A Delsarte–Yudin test of the axes through a cyclic code of length 73 and dimension 9 over GF(2) as a ground state of 1/r⁴ on ℝP⁷²

N = 512 undirected axes in ℝ⁷³ act as classical particles. Two at an angle θ have the distance r = sin θ. The energy E sums 1/r⁴ over all 130816 pairs, and E₀ is its minimum. The candidate is the axes through the sequences of length 73 over GF(2) that obey the linear recurrence with characteristic polynomial z⁹ + z⁸ + 1, with each symbol replaced by ±1 and the whole vector normalized.

Bounds are rounded outwards (lower ones down, upper ones up). Unlike other decimals, differences from a bound (also as percentages) use its printed value, and shares of the slack are rounded so that they add up.

Words that differ in w places have the inner product 1 − (2/73)w. The code is linear, and listing it gives each word's partners as 73 at w = 28, 219 at w = 36, 219 at w = 40. For axes these inner products are squared.

With t = cos²θ, a pair has f(t) = 1/(1 − t)². The zonal polynomials of ℝP⁷² are P₁ = (73t − 1)/72, P₂ = (1925t² − 150t + 1)/1776, P₃ = (164241t³ − 30415t² + 1155t − 5)/134976, P₄ = (15048315t⁴ − 4957092t³ + 447930t² − 11060t + 35)/10528128, P₅ = (32776119t⁵ − 16572195t⁴ + 2666790t³ − 156870t² + 2835t − 7)/18716672, … Decimals are calculated from unrounded values, and then rounded.
t | partners n | f | P₁ | P₂ | P₃ | P₄ | P₅
1/5329 | 219 | 1.000375 | −1/73 | 0.00054725 | −3.5446×10⁻⁵ | 3.1288×10⁻⁶ | −3.4587×10⁻⁷
49/5329 | 219 | 1.018647 | −1/219 | −0.00012190 | 2.3533×10⁻⁵ | −3.0937×10⁻⁶ | 4.1469×10⁻⁷
289/5329 | 73 | 1.117971 | 3/73 | −0.00082950 | −4.1628×10⁻⁵ | 8.7486×10⁻⁶ | −9.2116×10⁻⁷
So E/N = ½ Σ n f = 261.889. The candidate's structure factors S_k = 1 + Σ n P_k are S₁ = 0, S₂ = 1.0326, S₃ = 0.99435, S₄ = 1.0006, S₅ = 0.99995, so it's a 1-design. Any configuration's S_k are sums of squares, and for h = Σ c_k P_k,
2E/N = 512c₀ − h(1) + Σ n (f − h) + Σ_(k≥1) c_k S_k.
A bound needs h ≤ f and c₁, c₂, … ≥ 0.

Interpolating f at its own 1/5329, 1/5329, 49/5329, 49/5329, 289/5329, 289/5329 gives Newton coefficients 1.000375, 2.001126, 3.038727, 4.095413, 5.469494, 6.987692, and h = 1.029202 + 2.237321 P₁ + 3.629744 P₂ + 5.119521 P₃ + 5.941549 P₄ + 3.990293 P₅. It proves E₀/N ≥ 252.501, and misses the candidate by (c₂S₂ + c₃S₃ + c₄S₄ + c₅S₅)/2 ≈ 9.39.

With S₁ = 0 the 511 partners have the mean t = 439/37303, so Jensen's inequality suggests a tangent nearby. At t = 1/85, f = 7225/7056 and f′ = 614125/296352, so the tangent is h = 411825/400624 + (614125/300468) P₁. The slack f − h = (7225/296352)(t − 1/85)²(127 − 85t)/(1 − t)² is nonnegative on [0, 1). Hence E₀/N ≥ (512c₀ − h(1))/2 = (512 × 411825/400624 − 7225/2352)/2, and
261.621 ≤ E₀/N ≤ 261.889.

These bounds differ by 0.268, which is 25% of the 1.07 saved over random positions. Of the slack, 17.0% comes from t = 1/5329, 0.8% from t = 49/5329 and 82.2% from t = 289/5329.